A Landau-level droplet of ten spin-polarized fermions at L = 69 with V₁ repulsion: bounds from smaller clusters

Ten spin-polarized fermions in the plane are restricted to one Landau level, with orbitals of angular momentum 0, 1, 2, … and total angular momentum L = 69, which leaves 1,204 states. A pair of relative angular momentum m (odd) has the energy V_m = 1 at m = 1 and 0 beyond. Bound the least interaction energy E.

Bounds are rounded outwards (lower ones down, upper ones up), the certificate's constant down, and the first term of each S(x) up. Gaps come from the printed numbers.

The energy is Σ V_m n_m, where n_m ≥ 0 is the mean number of pairs with that m, so conditions on the n_m bound it from below. The m of the 45 pairs sum to 10/2 times the part of L that isn't in the centre of mass, so Σ m n_m ≤ 10·69/2 = 345, a mean m ≤ 23/3. That allows n₃ = 45, so it gives only E ≥ 0.

The guiding-centre structure factor at wave number √x is a mean square. Averaged over directions, that says S(x) = 5 exp(x/2) + Σ n_m L_m(x) ≥ 0, with Laguerre's L_m. With the first term rounded up, that optimum has S(1) ≈ 8.25 + 45·(−0.667) ≈ −21.8. Imposing it at 19 points up to x = 5 gives 2.17, at n₁ ≈ 2.17, n₃ ≈ 20.75, n₉ ≈ 5.95, n₁₁ ≈ 11.16 and n₂₁ ≈ 4.96 (rounded afterwards). The rounded certificate is V_m ≥ 0.7147 − 0.05225 m + 0.3579 L_m(0.5) + 0.8555 L_m(0.6) + 0.3675 L_m(1.5) for m = 1, 3, …, 69, so E ≥ 45·0.7147 − 0.05225·345 − 0.3579·6.43 − 0.8555·6.75 − 0.3675·10.59 ≥ 2.16. The unrounded certificate, which isn't printed, proves the stronger 2.17.

Clusters give another bound. Let e_k(M) be the least energy of k particles with angular momentum M. Any k of the ten have the same energy per pair as the whole, and a mean internal M ≤ 69(k − 1)/9, so the lower convex hull of e_k over all M ≤ 69 bounds that energy. Only M near the mean are listed, but the hull also takes in the others, bounded by diagonalization or by the hull for k − 1.
k = 3, mean M ≤ 46/3: the bound on e₃(9) is already 0, so there is no gain.
k = 4, mean M ≤ 23: the bound on e₄(18) is already 0, so there is no gain.
k = 5, mean M ≤ 92/3: the bound on e₅(30) is already 0, so there is no gain.
k = 6, mean M ≤ 115/3: for M = 34 to 43, e₆ ≥ 1.2347, 0.8329, 0.8329, 0.8329, 0.8329, 0.4146, 0.4146, 0.4129, 0.4129, 0.4129. The hull rests on M = 35 and 39, so E ≥ (45/15)·[(1/6)·0.8329 + (5/6)·0.4146] ≥ 1.45.

From above, the best single configuration, in the orbitals 0, 1, 5, 6, 7, 8, 9, 10, 11, 12, has n₁, n₃, …, n₁₅ ≈ 7.51, 7.97, 6.85, 5.14, 3.71, 2.98, 2.97, 2.93 and, from all its unrounded n_m, E ≤ 7.52. Diagonalization gives 6.39, 9.54, 6.53, 5.05, 4.09, 3.24, 2.75, 2.36 and E ≤ 6.40.
bound | largest matrix | E ≥ | gap/6.40 | time
pairs | 1 | 0.00 | 100% | –
pairs and S(x) | 1 | 2.17 | 66% | 0.4 s
k = 3 | 33 | 0.00 | 100% | 10 ms
k = 4 | 136 | 0.00 | 100% | 20 ms
k = 5 | 377 | 0.00 | 100% | 80 ms
k = 6 | 1206 | 1.45 | 77% | 1 s

For L = 66 to 71, the best of these methods, rerun at each L, put E in [2.95, 7.00], [2.69, 7.00], [2.43, 6.86], [2.17, 6.40], [1.92, 6.40], [1.69, 6.31].